Onsager's lower bound for Nb¹¹⁺

Nb¹¹⁺ (zinc-like niobium) has 30 electrons and a fixed nucleus, with H = Σᵢ(−½∇ᵢ² − 41/rᵢ) + W (continuum, nonrelativistic, atomic units), where W sums 1/rᵢⱼ over 435 pairs. Bound its lowest energy E by replacing W with a one-electron potential.

Bounds are rounded outwards (lower ones down, upper ones up). Gaps and percentages come from the printed numbers.

The Hartree–Fock determinant [Ar] 3d¹⁰ 4s² ¹S gives E ≤ −3716. Its repulsion, 1183, is a spherical Hartree energy of 1292 less X = 109 for exchange and self-interaction. Dropping W leaves hydrogenic shells with 2, 8, 18 and 2 electrons, so E ≥ −41²(2/2 + 8/8 + 18/18 + 2/32) ≥ −5149.

Smear each electron into a unit cloud ∝ exp(−|x − xᵢ|²/s²). By Newton's theorem two clouds repel by at most 1/rᵢⱼ, and the 30 clouds minus any screening charge σ have positive Coulomb energy, a square that we drop. If σ is a sum of Gaussians with charges q and radii a,

W ≥ Σᵢu(rᵢ) − D,  u(r) = Σq erf(r/√(a² + s²))/r − 1/(√(2π)s),  D = ΣΣqq′/√(π(a² + a′²)).

The electrons are now independent, so E is at least the sum of the 30 lowest levels of −½∇² − 41/r + u, less D. One Gaussian, with q = 26.3, a = 0.25 and s = 0.088, makes u = 26.3 erf(r/√0.070244)/r − 1/(0.088√(2π)) and D = 26.3²/(0.25√(2π)) ≤ 1103.78. Sturm counts bound the levels from below, per electron: 1s² −734.00, 2s² −114.53, 2p⁶ −111.42, 3s² −29.25, 3p⁶ −26.51, 3d¹⁰ −20.20, 4s² −15.62, so E ≥ −2816.38 − 1103.78 ≥ −3921.

Mean radii run from 0.037 to 1.1, so let each electron take, at each r, the allowed s that makes u largest. Each row refits the parameters (the first four rows start from the later ones), and its gap is measured from −3716.

Gaussians in σ | total charge | allowed widths | E ≥ | gap | gap/X | seconds
1 | 26.3 | 0.088 | −3921 | 205 | 1.88 | 0.6
4 | 30 | 0.076 | −3886 | 170 | 1.56 | 0.6
4 | 29.9 | 0.047, 0.13 | −3840 | 124 | 1.14 | 0.7
4 | 29.9 | 0.037, 0.072, 0.15 | −3830 | 114 | 1.05 | 0.6
1 | 25 | all | −3881 | 165 | 1.51 | 0.3
2 | 28.9 | all | −3821 | 105 | 0.963 | 0.4
3 | 29.2 | all | −3818 | 102 | 0.936 | 1
4 | 29.9 | all | −3817 | 101 | 0.927 | 2

Of the first row's gap, more Gaussians alone remove 17%, free widths alone 20%, and both 51%.

With the single width 0.076, (q, a) = (1.1, 0.077), (6.7, 0.12), (17.6, 0.34), (4.6, 0.74) gives D ≤ 1186.65 and, per electron, the lower bounds 1s² −719.37, 2s² −109.55, 2p⁶ −104.46, 3s² −27.20, 3p⁶ −24.52, 3d¹⁰ −18.63, 4s² −13.22, so E ≥ −2698.86 − 1186.65 ≥ −3886.

The last row's (q, a) = (1.8, 0.037), (6.1, 0.11), (15.6, 0.32), (6.4, 0.67) gives D ≤ 1256.10 (the unrounded sum of self-energies near 34.9, 135, 303, 24.4 and cross terms near 107, 98.4, 19.4, 317, 64.9, 152). At a few radii, with one term for each Gaussian and the smeared electron's self-energy last, adding the terms as rounded:

r | best s | u(r) | screened charge 41 − ru
0.02 | 0.026 | 42 + 60 + 55 + 11 − 15 = 153 | 37.9
0.05 | 0.034 | 30.3 + 56.2 + 54.3 + 10.7 − 11.7 = 139.8 | 34.0
0.1 | 0.050 | 17.6 + 46.2 + 52.7 + 10.7 − 8.0 = 119.2 | 29.1
0.2 | 0.083 | 9.0 + 29.3 + 47.4 + 10.4 − 4.8 = 91.3 | 22.7
0.5 | 0.18 | 3.60 + 12.19 + 29.51 + 8.86 − 2.22 = 51.94 | 15.0
1 | 0.40 | 1.80 + 6.10 + 15.51 + 5.95 − 1.00 = 28.36 | 12.6
2 | 0.90 | 0.90 + 3.04 + 7.78 + 3.16 − 0.44 = 14.44 | 12.1

Its lowest levels, beside those of the bare nucleus:

subshell | electrons | −41²/2n² | level ≥ | running sum
1s | 2 | −841 | −695.16 | −1390.32
2s | 2 | −210 | −105.00 | −1600.32
2p | 6 | −210 | −98.03 | −2188.50
3s | 2 | −93.4 | −25.04 | −2238.58
3p | 6 | −93.4 | −22.25 | −2372.08
3d | 10 | −93.4 | −16.99 | −2541.98
4s | 2 | −52.5 | −9.46 | −2560.90

So E ≥ −2560.90 − 1256.10 ≥ −3817, and the gap of 101 is 2.7% of the upper bound's size and 8.5% of the repulsion. Deleting each Gaussian in turn, without refitting, costs 35, 173, 353 and 26.

Evaluating each step in the determinant splits the gap (uncertified):

source | first row | last row
smearing | 100.9 | 44.3
square: clouds about their mean | 67.4 | 55.1
square: that mean minus σ | 27.6 | 0.4
the rest: orbital relaxation, mesh and rounding | 9.1 | 1.2

The hole energy, u minus the potential of σ, stands in for exchange. Per electron:

orbital | ⟨r⟩ | s there | exchange | hole energy | ratio
1s | 0.037 | 0.030 | −14.0 | −21.3 | 1.5
2s | 0.16 | 0.070 | −5.32 | −9.37 | 1.8
2p | 0.14 | 0.063 | −5.20 | −10.4 | 2.0
3s | 0.45 | 0.16 | −2.40 | −4.27 | 1.8
3p | 0.45 | 0.16 | −2.23 | −4.37 | 2.0
3d | 0.42 | 0.15 | −1.97 | −4.38 | 2.2
4s | 1.1 | 0.45 | −0.607 | −1.65 | 2.7

Summed over the determinant's electrons, hole energies overshoot exchange by 15, 39, 41 and 2.1 in shells n = 1, 2, 3 and 4. The gap is 11 times the 4s orbital's binding energy, 8.80, far too coarse for ionization energies.